Order of two Bloch levels at k = (0, 0, 1) in a body-centred tetragonal lattice with space group I4̄c2

A particle in the infinite continuum has H = −∇² + V, with

V = −1.5 C₁ − 2 C₂
C₁ = sin 2x sin y cos z − sin x sin 2y cos z
C₂ = cos 2x sin 2z − cos 2y sin 2z

The coordinates are the phases bᵢ·r of the conventional cell's reciprocal basis, so ∇² = ∂x² + ∂y² + 0.75∂z², with energies in units of ħ²b₁²/2m. Reciprocal vectors G = (h, j, l) have integer entries with h + j + l even, and |G|² = h² + j² + 0.75l².

At Bloch vector k = (0, 0, 1), sector A is even under (x, y, z) → (−y, −x, −z + π), and odd under (−x, y, z + π). Sector B is odd under (−x, y, z + π) and (−y, −x, −z + π). Bound their lowest levels, E_A and E_B, and Δ = E_B − E_A.

Bounds are rounded outwards (lower ones down, upper ones up). Percentages and bounds on Δ come from the printed numbers.

Term by term V ≥ −(1.5×2 + 2×2) = −7, and subdividing the cell proves V ≥ v = −4.3.

Sector A has symmetrized waves of kinetic energy 0.75, 2.75, 4.75, …, of which 15 are needed.

function | kinetic energy t | mean square
f₁ = sin z | 0.75 | 1/2
f₂ = cos 2x cos z − cos 2y cos z | 4.75 | 1/2
f₃ = sin 2x sin y + sin x sin 2y | 5 | 1/2
f₄ = sin 3z | 6.75 | 1/2
f₅ = sin 2x sin y cos 2z + sin x sin 2y cos 2z | 8 | 1/4
f₆ = sin 2x sin y sin 2z − sin x sin 2y sin 2z | 8 | 1/4
f₇ = cos 2x cos 2y sin z | 8.75 | 1/8
f₈ = cos 2x cos 3z − cos 2y cos 3z | 10.75 | 1/2
f₉ = sin 3x sin 2y + sin 2x sin 3y | 13 | 1/2
f₁₀ = cos 2x cos 2y sin 3z | 14.75 | 1/8
f₁₁ = sin 3x sin 2y cos 2z + sin 2x sin 3y cos 2z | 16 | 1/4
f₁₂ = cos 4x sin z + cos 4y sin z | 16.75 | 1/2
f₁₃ = sin 4x sin y + sin x sin 4y | 17 | 1/2
f₁₄ = sin 4x sin y cos 2z + sin x sin 4y cos 2z | 20 | 1/4
f₁₅ = cos 4x sin 3z + cos 4y sin 3z | 22.75 | 1/2

C₁f₁ = (1/2) f₆
C₂f₁ = (1/2) f₂ − (1/2) f₈
Vf₁ = −f₂ − 0.75 f₆ + f₈
C₁f₂ = (1/4) f₃ + (1/4) f₅ − (1/4) f₉ − (1/4) f₁₁ + (1/4) f₁₃ + (1/4) f₁₄
C₂f₂ = (1/2) f₁ + (1/2) f₄ − f₇ − f₁₀ + (1/4) f₁₂ + (1/4) f₁₅
Vf₂ = −f₁ − 0.375 f₃ − f₄ − 0.375 f₅ + 2 f₇ + 0.375 f₉ + 2 f₁₀ + 0.375 f₁₁ − 0.5 f₁₂ − 0.375 f₁₃ − 0.375 f₁₄ − 0.5 f₁₅

So f₁ has energy θ = 0.75, and squared couplings (after normalization) w₂ = 1² = 1, w₆ = 0.75²/2 = 0.28125 and w₈ = 1² = 1. Orthogonal to f₁ and f₂, H ≥ t + v ≥ 2.75 − 4.3 = −1.55. So E = −1.56 is a lower bound if the Schur complement of H − E on f₁ and f₂ is nonnegative. Each other function lowers that by at most the product of its couplings over t + v − E, which leaves 1/2 × [[a, b], [b, c]], with
a = 2.31 − 0.28125/5.26 − 1/8.01 ≥ 2.131
c = 6.31 − 0.140625/2.26 − 1/4.01 − 0.0703125/5.26 − 1/6.01 − 0.140625/10.26 − 1/12.01 − 0.0703125/13.26 − 0.25/14.01 − 0.140625/14.26 − 0.0703125/17.26 − 0.25/20.01 ≥ 5.672
b = −1
As a > 0 and ac ≥ b², E_A ≥ −1.56. From above, f₁ + u f₂ has energy (0.75 − 2 u + 4.75 u²)/(1 + u²), and u = 0.24 gives E_A ≤ 0.52.

Sector B starts at t = 0.75, 2.75, 4.75, …, of which 13 are needed.

function | t | mean square
g₁ = cos z | 0.75 | 1/2
g₂ = cos 2x sin z − cos 2y sin z | 4.75 | 1/2
g₃ = sin 2x sin y − sin x sin 2y | 5 | 1/2
g₄ = cos 3z | 6.75 | 1/2
g₅ = sin 2x sin y cos 2z − sin x sin 2y cos 2z | 8 | 1/4
g₆ = sin 2x sin y sin 2z + sin x sin 2y sin 2z | 8 | 1/4
g₇ = cos 2x cos 2y cos z | 8.75 | 1/8
g₈ = cos 2x sin 3z − cos 2y sin 3z | 10.75 | 1/2
g₉ = cos 2x cos 2y cos 3z | 14.75 | 1/8
g₁₀ = sin 3x sin 2y sin 2z + sin 2x sin 3y sin 2z | 16 | 1/4
g₁₁ = cos 4x cos z + cos 4y cos z | 16.75 | 1/2
g₁₂ = sin 4x sin y sin 2z + sin x sin 4y sin 2z | 20 | 1/4
g₁₃ = cos 4x cos 3z + cos 4y cos 3z | 22.75 | 1/2

C₁g₁ = (1/2) g₃ + (1/2) g₅
C₂g₁ = (1/2) g₂ + (1/2) g₈
Vg₁ = −g₂ − 0.75 g₃ − 0.75 g₅ − g₈
C₁g₂ = (1/4) g₆ − (1/4) g₁₀ + (1/4) g₁₂
C₂g₂ = (1/2) g₁ − (1/2) g₄ − g₇ + g₉ + (1/4) g₁₁ − (1/4) g₁₃
Vg₂ = −g₁ + g₄ − 0.375 g₆ + 2 g₇ − 2 g₉ + 0.375 g₁₀ − 0.5 g₁₁ − 0.375 g₁₂ + 0.5 g₁₃

Here θ = 0.75, and w₂ = 1² = 1, w₃ = 0.75² = 0.5625, w₅ = 0.75²/2 = 0.28125 and w₈ = 1² = 1. Keeping g₁ and g₂, with E = −1.56 below 2.75 − 4.3:
a = 2.31 − 0.5625/2.26 − 0.28125/5.26 − 1/8.01 ≥ 1.882
c = 6.31 − 1/4.01 − 0.0703125/5.26 − 1/6.01 − 1/12.01 − 0.0703125/13.26 − 0.25/14.01 − 0.0703125/17.26 − 0.25/20.01 ≥ 5.757
b = −1
As a > 0 and ac ≥ b², E_B ≥ −1.56. From above, g₁ + u g₂ has energy (0.75 − 2 u + 4.75 u²)/(1 + u²), and u = 0.24 gives E_B ≤ 0.52.

So far −2.08 ≤ Δ ≤ 2.08, which leaves the order open. Now let P project on a sector's n functions of least kinetic energy, listed above or not. Ritz's upper bound ignores the rest. Schur's lower bound keeps the couplings to them, but lowers V to −4.3 among them. Aronszajn's lowers W = V + 4.3 ≥ 0 to WP(PWP)⁻¹PW, and also bounds the second level, which Temple's inequality needs.

sector | n | Ritz (upper) | Schur | Aronszajn | Temple | (upper − best lower)/splitting | time
A | 1 | 0.75 | −1.56 | −1.56 | no bound | 2091% | 5 ms
A | 4 | 0.52 | 0.21 | 0.24 | −6.63 | 253% | 5 ms
A | 10 | 0.46 | 0.27 | 0.29 | −0.09 | 154% | 6 ms
A | 22 | 0.3515 | 0.3465 | 0.3467 | 0.3176 | 4.3% | 5 ms
A | 49 | 0.34775 | 0.34745 | 0.34746 | 0.34435 | 0.26% | 9 ms
A | 109 | 0.34749894 | 0.34749802 | 0.34749803 | 0.34747884 | 0.00082% | 27 ms
B | 1 | 0.75 | −1.56 | −1.56 | no bound | 2091% | 4 ms
B | 4 | 0.52 | −0.32 | −0.19 | −2.34 | 643% | 4 ms
B | 10 | 0.35 | 0.17 | 0.18 | −0.19 | 154% | 5 ms
B | 22 | 0.2423 | 0.2357 | 0.2360 | 0.1966 | 5.7% | 6 ms
B | 49 | 0.23727 | 0.23698 | 0.23699 | 0.23398 | 0.25% | 11 ms
B | 109 | 0.23702455 | 0.23702357 | 0.23702358 | 0.23700342 | 0.00088% | 33 ms

Hence −0.11047536 ≤ Δ ≤ −0.11047348, and B is lower. Among all the levels at this k (uncertified), E_A is band 2 and E_B is band 1.

First-order perturbation theory gives Δ = 0, missing the splitting. Second order gives 0.75 − 1/4 − 0.28125/7.25 − 1/10 ≈ 0.3612 for A, which is provably too high, by about 12% of |Δ|. For B it gives 0.75 − 1/4 − 0.5625/4.25 − 0.28125/7.25 − 1/10 ≈ 0.2289, which is provably too low, by about 7.4% of |Δ|.

Against E_A ≈ 0.3475, at n = 10 the Ritz value, 0.4548, is 0.1073 too high and the Schur bound, 0.2789, is 0.0686 too low. The omitted part of the state has mean kinetic energy 11 and mean potential −0.3 (uncertified), where the bound assumes −4.3. Giving every omitted function the least of their kinetic energies, 10.75, makes the Schur bound 0.2681, which multiplies its error by 1.2. Using the floor −7 instead makes the Schur bound 0.1542, which multiplies its error by 2.8.